Bounds on ground-state correlations in the Hubbard model on the diamond chain with flux π at n = 1

Spin-½ electrons move on an infinite one-dimensional lattice with sites A, B and C in each cell. Each cell's bonds, with the far end's cell offset in brackets, are A–B, A–C, B–A(1), with t = 1; C–A(1), with t = −1. Coordination numbers are 4 for A, and 2 for B and C.

  H = −Σ_bonds t T_ij + Σ_sites (U/2) q_i²,

with T_ij = Σ_σ (c†_iσ c_jσ + h.c.) and q_i = n_i − 1. Here U = 8. There is n = 1 electron per site, and e is the ground-state energy per site. What can be proved about ⟨q(A0)²⟩ and ⟨T(A0,B0)⟩ and about other local means, in any ground state averaged over the translations and point symmetries of H? Sites are named by position, so B1 is site B of cell 1.

Bounds and proved ranges are rounded outwards (lower ends down, upper ends up), and a tiny safety margin can shift even round values. Percentages and ratios come from the printed numbers.

Averaging also over spin rotations and the particle–hole symmetry changes none of the means bounded here. The state's expectation values (moments) have the given density, and obey four more kinds of constraint. Minimizing and maximizing a mean over all symmetric moments that do so is a semidefinite program, whose dual certifies the range. Symmetries may change signs of c, so within a type a hopping on a bond of opposite t counts with a minus sign.

Positivity: ⟨O†O⟩ ≥ 0 for every O on one bond, and for all linear combinations of the following. Operators are taken from windows: those of radius 0 to 5, counted in bonds, around the site B0 hold 1, 3, 8, 10, 14 and 16 sites. The largest supplies c_i; b_i. That of radius 2 supplies S_i; {n_i, n_i²}; c_i c_i; c†_i c_j; c_i c_j; q_i c_j; S_i c_j; c†_i c_j c_j; S_i S_j; S_i c_l; q_i c_l. Here a pair i, j is a bond; l is two bonds from i; b_iσ = (2n_i,−σ − 1)c_iσ; S is the spin. Adjoints and all spin components are included. Positivity is also imposed for all O on the sites A0 B0 C0 A1. These involve 669 moments and give e ≥ −0.4190.

Energy: a ground state lies below every trial state. Uncorrelated sites, filled at random so as to minimize just the on-site terms, have energy 0. A Hartree–Fock state (local spins up to 0.47, a net spin of 0.17 per site) gives e ≤ −0.3277. A matrix-product state of bond dimension 16 gives e ≤ −0.3982, with Sᶻ = 1/2 per cell. So the moments' energy is held below −0.3982.

Stationarity: ⟨[H, O]⟩ = 0 for every number-conserving O. A search among O of low degree gave 18 independent equations with no new moments, raising the bound to −0.4177. Examples follow. We write P_ij = c†_i↑ c†_i↓ c_j↓ c_j↑ + h.c., X_ij = Σ_σ (c†_iσ c_jσ + h.c.)(n_i,−σ − ½), Y_ij = Σ_σ (c†_iσ c_jσ + h.c.)(n_i,−σ − n_j,−σ)², S_ij = ½ c†_i σ c_j + h.c. (σ being the Pauli matrices) and R_kij = c†_k↑ c†_k↓ (c_i↓ c_j↑ + c_j↓ c_i↑) + h.c.
O = Σ_σ (n_i,−σ − ½) c†_iσ c_jσ − h.c., with i = A1, j = B1, gives after merging equivalent terms
  −1 + 2⟨q(A1)²⟩ − ⟨q(A1) q(B1)⟩ + 4⟨S(A1)·S(B1)⟩ + 2⟨P(A1,B1)⟩ + 4⟨Y(A1,B1)⟩ − 0.5⟨q(A1) T(B1,C1)⟩ + 2⟨S(A1)·S(B1,C1)⟩ + ⟨R(A1,B1,C1)⟩ − 0.5⟨q(A1) T(B0,B1)⟩ + 2⟨S(A1)·S(B0,B1)⟩ + ⟨R(A1,B0,B1)⟩ + 0.5⟨q(A1) T(C0,B1)⟩ − 2⟨S(A1)·S(C0,B1)⟩ − ⟨R(A1,C0,B1)⟩ = 0.
Without stationarity, the moments found at the lowest and highest ⟨q(A0)²⟩ make it −0.68 and 0.58.
O = Σ_σ (n_i,−σ − ½) c†_iσ c_jσ − h.c., with i = B1, j = A1, gives after merging equivalent terms
  −1 + 2⟨q(B1)²⟩ − ⟨q(A1) q(B1)⟩ + 4⟨S(A1)·S(B1)⟩ + 2⟨P(A1,B1)⟩ + 4⟨Y(A1,B1)⟩ + ⟨X(B0,B1)⟩ − ⟨X(C0,B1)⟩ − 0.5⟨q(B1) T(A1,A2)⟩ + 2⟨S(B1)·S(A1,A2)⟩ + ⟨R(B1,A1,A2)⟩ = 0.
From the best trial state's unrounded means these terms are about −1.000, 0.144, 0.031, −1.210, 0.063, 2.027, 0.033, 0.033, 0.033, −0.219 and 0.065, which cancel to three decimals. Without stationarity, the moments found at the lowest and highest ⟨q(A0)²⟩ make it −0.56 and 0.39.

Stability: the state is a ground state of H − μN for some chemical potential μ, so ⟨O†[H − μN, O]⟩ ≥ 0. This is imposed for linear combinations of one-site operators from the window of radius 2. Particle–hole symmetry allows μ = 0, so they may add or remove particles. For Hermitian O it is the sum rule ⟨[O, [H, O]]⟩ ≥ 0:
  O = q(A0) gives 4⟨T(A0,B0)⟩ ≥ 0.

The table has the proved ranges as constraints are added, and then as some are weakened again.
constraints | ⟨q(A0)²⟩ | ⟨T(A0,B0)⟩ | seconds
single bonds and energy | 0.0063 to 0.5868 | 0.317 to 2.000 | <0.1
positivity and energy | 0.0850 to 0.1989 | 0.476 to 0.713 | 4
+ stationarity | 0.1203 to 0.1674 | 0.548 to 0.650 | 4
+ stability | 0.1203 to 0.1674 | 0.548 to 0.650 | 4
all four, with the mean-field ceiling −0.3277 | 0.0901 to 0.2161 | 0.431 to 0.705 | 3
no energy ceiling | 0.0000 to 0.2637 | −0.001 to 0.729 | 3
no energy ceiling and no stability | 0.0000 to 1.0000 | −0.829 to 0.821 | 3
For ⟨q(A0)²⟩, stationarity narrows the range by 59%. With no ceiling it is 5.6 times as wide, and there stability cuts 74% of the range. For ⟨T(A0,B0)⟩, stationarity narrows the range by 57%. With no ceiling it is 7.2 times as wide, and there stability cuts 56% of the range.

With all constraints, the proved ranges are these, beside uncertified values.
mean | bonds apart | proved range | best trial state | mean field
⟨q(A0)²⟩ | 0 | 0.1203 to 0.1674 | 0.1314 | 0.1166
⟨q(B0)²⟩ | 0 | 0.064 to 0.093 | 0.072 | 0.060
⟨T(A0,B0)⟩ | 1 | 0.548 to 0.650 | 0.574 | 0.483
⟨S(A0)·S(B0)⟩ | 1 | −0.319 to −0.236 | −0.302 | −0.227
⟨S(A0)·S(A1)⟩ | 2 | −0.091 to 0.194 | 0.122 | 0.192
⟨S(B0)·S(C0)⟩ | 2 | −0.145 to 0.216 | 0.211 | 0.220
⟨S(B0)·S(B1)⟩ | 2 | −0.137 to 0.223 | 0.179 | 0.220
⟨q(A0) q(B0)⟩ | 1 | −0.042 to −0.026 | −0.031 | −0.029
⟨q(B0) q(C0)⟩ | 2 | −0.014 to 0.009 | −0.002 | 0.000
⟨q(A0) q(A1)⟩ | 2 | −0.036 to 0.028 | −0.003 | 0.000
⟨q(B0) q(B1)⟩ | 2 | −0.024 to 0.020 | −0.002 | −0.0005
⟨P(A0,B0)⟩ | 1 | 0.028 to 0.040 | 0.031 | 0.029

The sign of the spin correlation is antiferromagnetic for ⟨S(A0)·S(B0)⟩, and left open for ⟨S(A0)·S(A1)⟩, ⟨S(B0)·S(C0)⟩ and ⟨S(B0)·S(B1)⟩. The ranges prove, for instance, ⟨q(A0)²⟩ > ⟨q(B0)²⟩. They exclude the mean-field value of ⟨q(A0)²⟩, ⟨q(B0)²⟩, ⟨T(A0,B0)⟩, ⟨S(A0)·S(B0)⟩ and ⟨S(B0)·S(C0)⟩. The energy itself is known to 4.9% of the 0.3982 gained over the uncorrelated sites: −0.4177 ≤ e ≤ −0.3982.